Stability against breakup of charges (+3, −1, −1, −1) of masses (10, 1.5, 1, 1)

Four point charges move in continuous three-dimensional space, with H = Σ pᵢ²/2mᵢ + Σᵢ<ⱼ qᵢqⱼ/rᵢⱼ and ħ = 1. Particles 1 to 4 have charges +3, −1, −1, −1 and masses 10, 1.5, 1, 1. E is the bottom of the spectrum, at zero total momentum, with identical particles symmetric in space. Labels such as 12 name groups of particles. Is there a bound state, and by how much?

All bounds are rounded outwards (lower ones down, upper ones up). Percentages come from the printed numbers and, except the first trial function's, are rounded down.

By the HVZ theorem the continuum starts at the lowest breakup into two fragments. A trial energy proves binding only against lower bounds on those. A fragment with no attraction counts as 0, and a pair with attraction −g/r and ν = 1/mᵢ + 1/mⱼ has −g²/(2ν). Triples are bounded below by a verified local energy (Barta) or by their pairs. Upper bounds come from Gaussians or from their own breakups. Rounded outwards:
12: g = 3, ν = 23/30, energy [−5.8696, −5.8695]
13, 14: g = 3, ν = 1.1, energy [−4.0910, −4.0909]
123, 124: [−8.1471, −8.1272], at least 38% below its pair 12
134: [−6.6147, −6.6037], at least 61% below its pair 13

The breakups, up to symmetry, are:
fragments | their charges | energy
123 + 4 | +1, −1 | [−8.1471, −8.1272]
134 + 2 | +1, −1 | [−6.6147, −6.6037]
12 + 34 | +2, −2 | [−5.8696, −5.8695]
13 + 24 | +2, −2 | [−4.0910, −4.0909]
234 + 1 | −3, +3 | 0
The lowest is 123 + 4. If the lowest breakup has oppositely charged fragments, their 1/r tail binds them. Here every breakup is of that type. So the system is bound whatever a trial function gives.

A first trial function is exp(−Σ aᵢⱼrᵢⱼ²), with a₁₂ = 3.9, a₁₃ = a₁₄ = 0.84 and the rest zero. Its kinetic energy is (3/2)Σaν ≈ (3/2)(3.9 × 23/30 + 2 × 0.84 × 1.1) ≈ 7.26. Each ⟨1/r⟩ is √(8/(πΩ)), where Ω is the pair's resistance in a network of conductances aᵢⱼ: Ω₁₂ = 0.2564, Ω₁₃ = Ω₁₄ = 1.190, Ω₂₃ = Ω₂₄ = 1.447, Ω₃₄ = 2.381. The potential energy is −3 × 3.151 − 6 × 1.463 + 2 × 1.327 + 1.034 ≈ −14.54. The total, about −7.28, is 11% short of −8.1471.

Sums of such Gaussians, symmetrized and with every aᵢⱼ locally optimized as a random search adds terms, under a growing cap on their widths, give in ball arithmetic the upper bounds U. Margins are relative, and rounded down.
Gaussians | U | margin below −8.1471 | below −8.1272 (no proof) | seconds
1 | −7.64 | −6.23% | −6.00% | 0.01
3 | −8.78 | 7.76% | 8.03% | 0.05
8 | −9.09 | 11.5% | 11.8% | 0.2
20 | −9.1596 | 12.4% | 12.7% | 0.6
60 | −9.1727 | 12.5% | 12.8% | 1.7
200 | −9.1735 | 12.5% | 12.8% | 8.9

U first passes −8.1471 with three Gaussians. The system is bound, by at least 1.02. A separate splitting of H into triples gives E ≥ −9.281, so the binding energy is at most 1.16.

In the last trial state (⟨1/r⟩ is rounded so as to raise the energy, and ⟨r⟩ is uncertified):
pairs | qᵢqⱼ | ⟨1/r⟩ | ⟨r⟩ | ⟨r⟩ of the pair alone
12 | −3 | 3.5414 | 0.439 | 0.383
13, 14 | −3 | 1.9527 | 0.832 | 0.550
23, 24 | +1 | 1.4485 | 0.974 | –
34 | +1 | 1.0969 | 1.25 | –